Branching on symmetry in a 2-RDM bound: 8 electrons in 6 orbitals of Sc(SH)₂⁺ with its S4–H5 bond stretched to 1.90 Å

Sc(SH)₂⁺, linear at the metal, with its S4–H5 bond stretched from 1.34 to 1.90 Å. It lies in the xy plane. We keep 8 electrons in 6 delocalized RHF/def2-SVP orbitals, named by their main parts, and freeze the other 46. Filled in the mean field: 1 = sp(S4) + σ(S4–H5), 2 = sp(S4) − σ(S4–H5), 3 = pz(S2) − pz(S4), 4 = pz(S2) + pz(S4). Empty: 5 = dyz(Sc), 6 = σ*(S4–H5).

H = Σ h_pq E_pq + ½ Σ (pq|rs)(E_pq E_rs − δ_qr E_ps), where E_pq = a_p†a_q + b_p†b_q, and a and b annihilate up and down electrons. Our bounds are for this finite model, defined by these rounded integrals, with h_pq = h_qp, (pq|rs) = (qp|rs) = (rs|pq) and all others zero. Repulsion integrals under 5 were replaced by their mean field. All energies are in millihartree.
h11 = −3101, h22 = −2627, h33 = −2182, h44 = −2177, h55 = −1936, h66 = −2322, h12 = −66, h16 = −193, h26 = 257, h34 = 471, h35 = 68, h45 = −213
(11|11) = 537, (11|22) = 394, (11|33) = 250, (11|44) = 261, (11|55) = 212, (11|66) = 386, (22|22) = 395, (22|33) = 227, (22|44) = 230, (22|55) = 214, (22|66) = 408, (33|33) = 278, (33|44) = 274, (33|55) = 279, (33|66) = 211, (44|44) = 277, (44|55) = 245, (44|66) = 215, (55|55) = 473, (55|66) = 194, (66|66) = 491
(12|12) = 79, (13|13) = 26, (14|14) = 31, (15|15) = 11, (16|16) = 54, (23|23) = 8, (24|24) = 9, (26|26) = 123, (34|34) = 142, (35|35) = 56, (36|36) = 6, (45|45) = 30, (46|46) = 7
(11|12) = 31, (11|16) = 64, (11|26) = −56, (11|34) = −144, (11|35) = −37, (11|45) = 69, (22|12) = −10, (22|34) = −110, (22|35) = −13, (22|45) = 46, (33|12) = 14, (33|16) = 19, (33|26) = −38, (44|12) = 15, (44|16) = 21, (44|26) = −39, (44|35) = −22, (55|12) = 7, (55|16) = 11, (55|26) = −31, (55|35) = 93, (66|12) = −55, (66|16) = −6, (66|26) = 74, (66|34) = −101, (66|35) = −15, (66|45) = 44
(12|16) = −9, (12|26) = −59, (12|34) = −14, (12|35) = −6, (12|45) = 8, (13|14) = −28, (13|15) = −16, (13|23) = 6, (13|24) = −6, (13|36) = 5, (13|46) = −6, (14|15) = 18, (14|23) = −6, (14|24) = 7, (14|36) = −6, (14|46) = 6, (16|26) = −37, (16|34) = −19, (16|35) = −8, (16|45) = 10, (23|24) = −9, (26|34) = 31, (26|35) = 6, (26|45) = −13, (34|45) = −58, (36|46) = −6

We want a narrow window on the energy E of the lowest singlet. Does symmetry help more than further positivity conditions? The variational 2-RDM (two-electron reduced density matrix) lower bound, or bootstrap, is a semidefinite program. Its unknowns are the one- and two-body moments (expectation values), and it minimizes ⟨H⟩ under conditions that the true state meets. The moments that it finds, the minimizer, need not be those of any state. They can be taken real, and averaged over spin rotations and the changes of orbitals' signs that leave H unchanged. We start with the sum rules ⟨N⟩ = 8, ⟨E_pq N⟩ = 8⟨E_pq⟩ and ⟨S²⟩ = 0, and with ⟨O†O⟩ ≥ 0 for every O that removes two electrons (the P condition), adds two (Q) or moves one (G). Our plan from the start is to branch on a symmetry. In the first step we compare that with some cheap conditions, and then we set a target for the gap. At each later step we try further conditions, going on to larger ones, up to a limit, if none gains much. We shortlist them by their results, and from that list keep the cheapest that meets the target, or else the cheapest that gains at least nine tenths as much as the best.

For orbital 1, say, α1 = a1†a1, β1 = b1†b1, α1′ = 1 − α1, n1 = E11, m1 = 2 − n1, S1 is its spin, and z1 and s1 project on zero and single occupation. A configuration lists the number of electrons in each orbital. The upper bound comes from a trial state, here the lowest singlet eigenvector, at −12772.339. Its main configurations, with their weights rounded down, are 222200 93.6%, 202202 3.8%, 220220 0.81%, 112202 0.52%, 221210 0.42%, 212201 0.15%. Numbers are computed in floating point unless they are called proved. Proved bounds are rounded outwards. Unproved energies and gains can be off by 1 in their last digit, as we round them so that they add up. Working uses the printed numbers, an expectation value given without working uses the unrounded moments, and a 0 may be a small number rounded.

Step 1. P, Q and G give −12773.444, which leaves a gap of 1.105. We show a few of the moments, rounded, in units of 10⁻⁵. We mostly pick ones that differ a lot from the trial state's, or that a test below depends on.
moment | meaning | trial state | minimizer
m2n5 | holes in orbital 2 times electrons in dyz(Sc) | 350 | 2961
m3n5 | holes in orbital 3 times electrons in dyz(Sc) | 3935 | 4430
m3n6 | holes in orbital 3 times electrons in σ*(S4–H5) | 267 | 3187
m4n5 | holes in orbital 4 times electrons in dyz(Sc) | 589 | 1472
n5n6 | electrons in dyz(Sc) times electrons in σ*(S4–H5) | 441 | 3945
E43 | an electron from orbital 3 to orbital 4 | −20 | −35
E52E64 | electrons from orbital 2 to dyz(Sc) and from orbital 4 to σ*(S4–H5) | −3269 | −5679
Against the trial state, the minimizer changes the terms of H that move no electrons by +2.41. Among the others, it saves most on moving two electrons from orbitals 2 and 4 to dyz(Sc) and σ*(S4–H5) (−0.59), then an electron from orbital 3 to orbital 4 (−0.57), then a pair from orbital 4 to dyz(Sc) (−0.48).
With K = n5 + n6 electrons excited, ⟨K(K − 1)⟩/⟨K⟩ would be 1 for double excitations alone. It is 0.99 in the trial state and 1.49 in the minimizer, whose excitations come in larger bunches.

To find the numbered tests, we scan thousands of simple inequalities at the minimizer, and pick a few that it breaks, favouring short ones with a large estimated gain.

(1) X = α5 + β5 − α3′ − β4′ takes integer values, so X(X − 1) ≥ 0.
⟨½X(X − 1)⟩ = ⟨α3′ + β4′ + α3′β4′ − α3′α5 − α3′β5 − β4′α5 − β4′β5 + α5β5⟩ = 1261 + 411 + 101 − 1256 − 959 − 331 − 405 + 1095 = −83, which is impossible. The trial state gives 23.2. Mixing in 83/106.2 ≈ 78% of the trial state would repair it, so alone it can close at most that much of the gap.

Erdahl's T1 condition is ⟨O†O + OO†⟩ ≥ 0 for any sum O of products of three annihilators. The three-body terms cancel. T2 is like T1, but for products of a creator followed by two annihilators. T2′ extends T2 by letting each of its two squares add its own single annihilators, on any of the same orbitals, to O. Braces limit O to some orbitals. Three sets in braces give the orbitals for each of O's three factors. Doublet or quartet limits O to that spin. We can ask that a few orbitals have a positive reduced density matrix, with only the electron numbers and spins that the other orbitals can complete. Its higher moments are new unknowns, shared with any other condition on those orbitals.
A condition's cost is its number of Lagrange multipliers: one for an equation or inequality, and r(r + 1)/2 for each spin block with r rows, which makes 2034 for P, Q and G. Its least eigenvalue is that of its matrix at the current minimizer, in the moments' units, with a row for each distinct product of operators. Its gain is the rise in the bound when we add it and solve again. A density matrix has a row for each allowed state. Higher moments are chosen to make the least eigenvalue as large as possible, even where kept conditions share them.
To search for good orbitals for a type of condition, we estimate the gains of many choices, solve with up to three of the most promising, and list the best. Other candidates may just take the orbitals of a numbered test. In all we solve with 13 conditions, and list 6.
condition | cost | least eigenvalue | gain
(1) alone | 1 | – | 0.096
T2′ on {3,5} | 81 | −39 | 0.055
density matrix of {3,4,5} | 91 | −26 | 0.324
quartet T2 on {3,4,5}†{3,5,6}{4,5,6} | 171 | −140 | 0.210
T2′ on {3,4,5}†{3}{4,5} | 192 | −123 | 0.171
T1 on {1,3,4,5} | 220 | −191 | 0.333

Now consider symmetry. Every term of H changes the number of electrons in {1,2,6} by an even amount, so an eigenstate can be taken to have a definite parity there, which is that of the number of singly occupied orbitals.
{1,2,6} is even in the trial state, which requires four inequalities. The minimizer does worst on s1 − s2 + s6 ≥ 0, with ⟨s1 − s2 + s6⟩ = 590 − 919 + 599 = 270, which passes this test.

We can add the density matrix of such a set with both parities, or branch: solve once with only its even states and once with only its odd ones, and take the lower of the two bounds.
orbitals | both parities | even | odd | gain
{1,2,6} | −12773.423 | −12773.166 | −12597.466 | 0.278
As planned, we branch on {1,2,6}, which gains less than the best of the conditions above, even though we put a low cap on their cost. The density matrix with both parities already gives 0.021 of that gain. Adding all of T1 instead would gain 0.646 at a cost of 2695. The odd branch is already above the trial state, so only the even one needs more work, and its gap is 0.827. We set a target of 0.1. From now on, a density matrix keeps only the states that can occur in that branch.

Step 2.
moment | meaning | trial state | minimizer
z3 | orbital 3 empty | 862 | 941
m2n5 | holes in orbital 2 times electrons in dyz(Sc) | 350 | 3314
m2n6 | holes in orbital 2 times electrons in σ*(S4–H5) | 17173 | 17421
n5n6 | electrons in dyz(Sc) times electrons in σ*(S4–H5) | 441 | 3773
E62E54 | electrons from orbital 2 to σ*(S4–H5) and from orbital 4 to dyz(Sc) | 6528 | 8190
⟨K(K − 1)⟩/⟨K⟩ is 1.49, against 0.99 in the trial state.

The negative eigenvalues of the whole T1 matrix, over spin orbitals, add up to −2998 in those units, with most weight on products of the orbitals 366 (30%), 225 (23%), 466 (7%) and 455 (6%). Those of T2 add up to −25918, led by 6†25 (14%), 2†36 (13%), 6†26 (5%) and 5†66 (4%).

(2) X = α1′ + α2′ + β5 − α6 takes integer values, so X(X − 1) ≥ 0.
⟨½X(X − 1)⟩ = ⟨α6 + α1′α2′ + α1′β5 − α1′α6 + α2′β5 − α2′α6 − β5α6⟩ = 4921 + 1 + 61 − 457 + 816 − 4431 − 947 = −36, which is impossible. The trial state gives 15.4. So alone it can close at most 36/51.4 ≈ 70% of the gap.

(3) The spin of dyz(Sc) can couple to orbital 3 only while that holds one electron, and S3·S5 is −¾ in a singlet and ¼ in a triplet. So S3·S5 ≥ −¾ s3.
⟨¾ s3 + S3·S5⟩ = ¾(527) + (−415) = −19.75, which is impossible. The trial state gives 12. So alone it can close at most 19.75/31.75 ≈ 62% of the gap.

We solve with 31 conditions, and list 12. From a long list like this one we also drop some at random, but never the best of all.
condition | cost | least eigenvalue | gain
(3) alone | 1 | – | 0.007
(2) alone | 1 | – | 0.050
density matrix of {3,5} | 15 | −6.1 | 0.025
doublet T2 on {3,4}†{2,6}{2,6} | 36 | −340 | 0.058
T2 on {3,4}†{5}{3,4} | 46 | −32 | 0.084
T1 on {1,3,4,5} | 220 | −71 | 0.129
quartet T2 on {1,3,4,5} | 300 | −51 | 0.140
T2′ on {3,4,5} | 606 | −48 | 0.123
T1 on {2,4,5}{3,5,6}{2,4,5,6} | 616 | −361 | 0.070
T1 on {2,3,4,5,6} | 875 | −368 | 0.195
quartet T2 on {1,2,3,5,6}†{2,4,5,6}{3,4,5,6} | 1275 | −500 | 0.194
quartet T2 on {1,2,3,4,5} | 1275 | −77 | 0.164
We keep T1 on {2,3,4,5,6}, and the gap falls to 0.632.

Step 3.
moment | meaning | trial state | minimizer
z3 | orbital 3 empty | 862 | 896
m2n5 | holes in orbital 2 times electrons in dyz(Sc) | 350 | 2324
n5n6 | electrons in dyz(Sc) times electrons in σ*(S4–H5) | 441 | 2598
E53E45 | electrons from orbital 3 to dyz(Sc) and from dyz(Sc) to orbital 4 | 19 | −31
E62E54 | electrons from orbital 2 to σ*(S4–H5) and from orbital 4 to dyz(Sc) | 6528 | 7820
⟨K(K − 1)⟩/⟨K⟩ is 1.32, against 0.99 in the trial state.

The negative eigenvalues of T1 add up to −886, led by 466 (21%), 366 (21%), 246 (8%) and 225 (6%). Those of T2 add up to −12645, led by 2†36 (6%), 6†26 (6%), 2†46 (6%) and 6†25 (6%).

(4) This tests the amplitude for moving a pair from orbital 3 to orbital 4 with the T2 operators u = b3†a3a5, v = b4†a4a5, w = b4†a3a5 and x = b3†a4a5, writing (u,v) for ⟨u†v + vu†⟩.
(u,u) = ⟨α3β3′α5 + α3′β3α5′⟩ = ⟨α3′ − α3′β3′ − α3′α5 + β3′α5⟩ = 1168 − 896 − 1168 + 907 = 11
(v,v) = ⟨α4β4′α5 + α4′β4α5′⟩ = ⟨α4′ − α4′β4′ − α4′α5 + β4′α5⟩ = 245 − 129 − 240 + 137 = 13
(w,w) = ⟨α3β4′α5 + α3′β4α5′⟩ = ⟨α3′ − α3′β4′ − α3′α5 + β4′α5⟩ = 1168 − 14 − 1168 + 137 = 123
(x,x) = ⟨β3′α4α5 + β3α4′α5′⟩ = ⟨α4′ − β3′α4′ + β3′α5 − α4′α5⟩ = 245 − 14 + 907 − 240 = 898
(u,v) = ⟨−a3†b4†b3a4⟩ = −13
(u,w) = ⟨b4†b3α3′ − b4†b3α5⟩ = −12 − (−28) = 16
(u,x) = ⟨−a4†a3 + a4†a3β3′ + a4†a3α5⟩ = −(−4) + (−12) + (−6) = −14
(v,w) = ⟨−a4†a3 + a4†a3β4′ + a4†a3α5⟩ = −(−4) + 4 + (−6) = 2
(v,x) = ⟨b4†b3α4′ − b4†b3α5⟩ = 4 − (−28) = 32
(w,x) = ⟨−a4†b4†b3a3⟩ = −327
For O = 4u + 4v − 3w − x, (O,O) = 16(11) + 16(13) + 9(123) + 898 + 32(−13) − 24(16) − 8(−14) − 24(2) − 8(32) + 6(−327) = −565, which is impossible. The trial state gives 23.1.

We solve with 10 conditions, and list 6.
condition | cost | least eigenvalue | gain
(4) with any coefficients | 10 | −14 | 0.031
quartet T1 | 210 | 5.8 | 0.000
density matrices of {2,3,5}, {2,5,6}, {3,4,5} and {3,5,6} | 289 | −46 | 0.161
T2 on {3,4,5} | 423 | −17 | 0.040
quartet T2 on {1,2,4,5,6} | 1275 | −90 | 0.116
T2 on {2,3,4,5}†{3,5}{2,3,4,5} | 1386 | −76 | 0.093
We keep the density matrices of {2,3,5}, {2,5,6}, {3,4,5} and {3,5,6}, and the gap falls to 0.471.

Step 4.
moment | meaning | trial state | minimizer
z4 | orbital 4 empty | 105 | 124
m2n5 | holes in orbital 2 times electrons in dyz(Sc) | 350 | 740
n5n6 | electrons in dyz(Sc) times electrons in σ*(S4–H5) | 441 | 970
S4·S5 | spin correlation of orbital 4 and dyz(Sc) | −123 | −155
E62E54 | electrons from orbital 2 to σ*(S4–H5) and from orbital 4 to dyz(Sc) | 6528 | 7824
Against the trial state, the minimizer changes the terms of H that move no electrons by +1.10. Among the others, it saves most on moving two electrons from orbitals 2 and 4 to dyz(Sc) and σ*(S4–H5) (−0.34), then a pair from orbital 2 to σ*(S4–H5) (−0.22), then a pair from orbital 1 to σ*(S4–H5) (−0.17).

The negative eigenvalues of T1 add up to −307, led by 466 (24%), 266 (12%), 166 (10%) and 256 (9%). Those of T2 add up to −5695, led by 2†46 (6%), 6†26 (5%), 2†26 (4%) and 5†56 (3%).

(5) This tests the amplitude for moving an electron from orbital 4 to dyz(Sc) with the T2 operators u = b4†a4a5, v = b3†a3a5, w = b1†a1a3 and x = b1†a1a4.
(u,u) = ⟨α4β4′α5 + α4′β4α5′⟩ = ⟨α4′ − α4′β4′ − α4′α5 + β4′α5⟩ = 11
(v,v) = ⟨α3β3′α5 + α3′β3α5′⟩ = ⟨α3′ − α3′β3′ − α3′α5 + β3′α5⟩ = 11
(w,w) = ⟨α1β1′α3 + α1′β1α3′⟩ = ⟨β1′ − α1′β1′ + α1′α3′ − β1′α3′⟩ = 306
(x,x) = ⟨α1β1′α4 + α1′β1α4′⟩ = ⟨β1′ − α1′β1′ + α1′α4′ − β1′α4′⟩ = 306
(u,v) = ⟨−a3†b4†b3a4⟩ = −11
(u,w) = 0
(u,x) = ⟨a5†b1†b4a1⟩ = −36
(v,w) = ⟨a5†b1†b3a1⟩ = 26
(v,x) = 0
(w,x) = ⟨−a4†a3α1′ + a4†a3β1′⟩ = 2
For O = 12u + 11v − w + x, (O,O) = 144(11) + 121(11) + 306 + 306 + 264(−11) − 24(0) + 24(−36) − 22(26) + 22(0) − 2(2) = −817, which is impossible. The trial state gives 443. So alone it can close at most 817/1260 ≈ 65% of the gap.

We solve with 16 conditions, and list 12.
condition | cost | least eigenvalue | gain
(5) alone | 1 | – | 0.010
quartet T1 | 210 | 0.75 | 0.000
density matrices of {1,2,4,6} and {1,3,4,5} | 318 | −4.8 | 0.108
density matrices of {1,2,3}, {1,2,4}, {1,2,5} and {1,3,4} | 320 | −0.44 | 0.002
T2 on {1,3,4}†{1,5}{3,4} | 378 | −4.6 | 0.013
doublet T2 on {3,4,5}†{1,2,6}{1,2,6} | 378 | −50 | 0.031
T2 on {3,4,5}†{1,2,6}{1,2,6} | 423 | −50 | 0.031
quartet T2 on {1,2,4,5,6} | 1275 | −56 | 0.062
all of T1 | 2695 | −68 | 0.087
T2 on {1,2,3,4,5,6}†{2,6}{1,2,4,6} | 3093 | −64 | 0.074
quartet T2 | 4095 | −75 | 0.234
T2′ on {2,3,4,5,6}†{1,2,6}{1,2,4,6} | 4293 | −86 | 0.081
We keep quartet T2, and the gap falls to 0.237.

Step 5.
moment | meaning | trial state | minimizer
m2n5 | holes in orbital 2 times electrons in dyz(Sc) | 350 | 543
n5n6 | electrons in dyz(Sc) times electrons in σ*(S4–H5) | 441 | 683
S4·S5 | spin correlation of orbital 4 and dyz(Sc) | −123 | −167
E62² | a pair from orbital 2 to σ*(S4–H5) | −38772 | −38897
E62E54 | electrons from orbital 2 to σ*(S4–H5) and from orbital 4 to dyz(Sc) | 6528 | 7479

The negative eigenvalues of T1 add up to −19, led by 455 (41%), 355 (30%), 256 (8%) and 166 (4%). Those of T2 add up to −650, led by 6†26 (16%), 2†26 (13%), 2†16 (6%) and 1†26 (5%).

A triangle inequality says that the probabilities of an occupation pattern on three spin orbitals and of its opposite have a nonnegative sum.
condition | cost | least eigenvalue | gain
quartet T1 | 210 | 2.8 | 0.000
density matrices of {1,2,4,6} and {1,3,4,5} | 318 | −0.91 | 0.009
all triangle inequalities | 440 | 2.8 | 0.000
all of T1 | 2695 | −5.5 | 0.007
all of T2′ | 30201 | −136 | 0.219
The last addition has cut the gain of the density matrices of {1,2,4,6} and {1,3,4,5} from 0.108 to 0.009. We keep all of T2′, and the gap falls to 0.018.

That meets the target. Without branching, the same additions and the density matrix of {1,2,6} with both parities would leave 0.024. For comparison, the even branch would leave 0.447 with all of T1 at a cost of 2695, or 0.024 with all of T2′ at a cost of 30201.

For the conditions that we kept, the Lagrange multipliers write H as a constant plus terms with nonnegative expectation values (a sum-of-squares certificate, too long to print). Rounding them and the trial state, checking in exact arithmetic and rounding the result outwards proves that the odd branch is at least −12597.467, and that −12772.358 ≤ E ≤ −12772.339.
Evaluating the certificate in the trial state shows where the remaining gap is, rounded so as to add up: 0.001 in Q, 0.001 in the density matrix of {1,2,6} and 0.016 in all of T2′. The other conditions have under 0.001 each.